The Neumann gap of a polyomino of 21 squares

· · · A · · ·
B · C D E F G
H I J K L M ·
N O P Q R S ·
· · · T U · ·

With ∂ψ/∂n = 0 on the boundary of these 21 unit squares, the continuum −∇² has λ₁ = 0. Bound λ₂. Refine the bounds with high-order elements.

Bounds are rounded outwards (lower ones down, upper ones up). Widths come from the printed bounds.

Let m be the mean of ψ on a square. Over adjacent pairs, Σ(m − m′)² ≤ ∫|∇ψ|², and the variance within the squares is at most ∫|∇ψ|²/π². Adding the variances between and within them gives 1/λ₂ ≤ 1/a + 1/π², where a is the gap of the squares' graph Laplacian.

Dropping CJ, EL, FM, NO, OP, PQ, QR, RS and TU leaves a tree. Join every pair of squares by its path. By Cauchy–Schwarz, 21/a is at most the largest total length of the paths through one link.

link | smaller side | sizes | each side's summed distances to it | total length
JK | BHIJNOP | 7, 14 | 12, 28 | 7×14 + 14×12 + 7×28 = 462
DK | ACDEFG | 6, 15 | 8, 33 | 6×15 + 15×8 + 6×33 = 408
IJ | BHINO | 5, 16 | 6, 43 | 5×16 + 16×6 + 5×43 = 391
KL | LMRSU | 5, 16 | 6, 36 | 5×16 + 16×6 + 5×36 = 356
HI | BHN | 3, 18 | 2, 60 | 3×18 + 18×2 + 3×60 = 270
DE | EFG | 3, 18 | 3, 50 | 3×18 + 18×3 + 3×50 = 258
EF | FG | 2, 19 | 1, 68 | 2×19 + 19×1 + 2×68 = 193
LM | MS | 2, 19 | 1, 55 | 2×19 + 19×1 + 2×55 = 167
LR | RU | 2, 19 | 1, 55 | 2×19 + 19×1 + 2×55 = 167
KQ | QT | 2, 19 | 1, 44 | 2×19 + 19×1 + 2×44 = 145
FG | G | 1, 20 | 0, 87 | 20 + 87 = 107
BH | B | 1, 20 | 0, 79 | 20 + 79 = 99
HN | N | 1, 20 | 0, 79 | 20 + 79 = 99
MS | S | 1, 20 | 0, 74 | 20 + 74 = 94
RU | U | 1, 20 | 0, 74 | 20 + 74 = 94
IO | O | 1, 20 | 0, 64 | 20 + 64 = 84
QT | T | 1, 20 | 0, 63 | 20 + 63 = 83
AD | A | 1, 20 | 0, 55 | 20 + 55 = 75
CD | C | 1, 20 | 0, 55 | 20 + 55 = 75
JP | P | 1, 20 | 0, 53 | 20 + 53 = 73

So a ≥ 1/22 and λ₂ ≥ 0.0452. The full Laplacian has the diagonal (1, 1, 2, 4, 3, 3, 1, 3, 3, 4, 4, 4, 3, 2, 3, 3, 4, 4, 2, 2, 2). With 0.191 taken off it, the pivots are 0.809, 0.809, 1.81, 2.02, 2.31, 2.38, 0.388, 1.57, 2.17, 2.60, 2.46, 2.43, 0.953, 0.932, 0.168, −12.8, 4.22, 3.05, 0.364, 1.54, 0.027. Only P's is negative, so a > 0.191 and λ₂ ≥ 0.187. From above, try a bilinear ψ with these corner values:

  ·   ·   ·  −5  −4   ·   ·   ·
 23  24   1  −2  −6 −11 −15 −16
 22  20   7   0  −6 −11 −14 −16
 20  17  10   1  −6 −10 −11   ·
 19  17  10  −1  −6  −9 −11   ·
  ·   ·   ·  −5  −6  −7   ·   ·

Summed from A to U, ∫|∇ψ|² = (40 + 48 + 262 + 160 + 150 + 76 + 16 + 76 + 636 + 412 + 256 + 124 + 52 + 40 + 294 + 610 + 226 + 76 + 16 + 94 + 34)/6 = 1849/3, ∫ψ² = (664 + 17844 + 208 + 520 + 2676 + 5890 + 8380 + 14080 + 6870 + 934 + 400 + 2512 + 4786 + 12010 + 6708 + 1204 + 436 + 2200 + 3790 + 772 + 1780)/36 = 23666/9 and ∫ψ = −1. Without its mean, ψ gives λ₂ ≤ 0.235. On triangles of diameter h, Crouzeix–Raviart elements with Liu's correction, and conforming linear ones, give these lower and upper bounds:

h | edges | lower | upper | width/upper | time
1 | 139 | 0.201 | 0.235 | 14% | 10 ms
1/2 | 530 | 0.210 | 0.224 | 6.3% | 20 ms
1/4 | 2068 | 0.2140 | 0.2190 | 2.3% | 50 ms
1/8 | 8168 | 0.2154 | 0.2174 | 0.92% | 0.4 s (also bounding λ₃ to λ₆)

The finest mesh also proves λ₃ ≥ ρ = 0.542. For a normalized trial state u of energy Λ < ρ and a field σ with div σ = −Λu and σ·n = 0 on the walls, let η² = ∫|σ − ∇u|². Lehmann–Goerisch gives 1/λ₂ ≤ 1/Λ + ρη²/(Λ²(ρ − Λ)).

degree | triangles | η² | lower | upper Λ | width/upper | time
2 | 84 | 0.0037 | 0.2129 | 0.21902 | 2.8% | 20 ms
3 | 252, graded | 4.9×10⁻⁵ | 0.216353 | 0.216435 | 0.038% | 50 ms
4 | 420, graded | 1.4×10⁻⁶ | 0.2163980 | 0.2164004 | 0.0011% | 0.1 s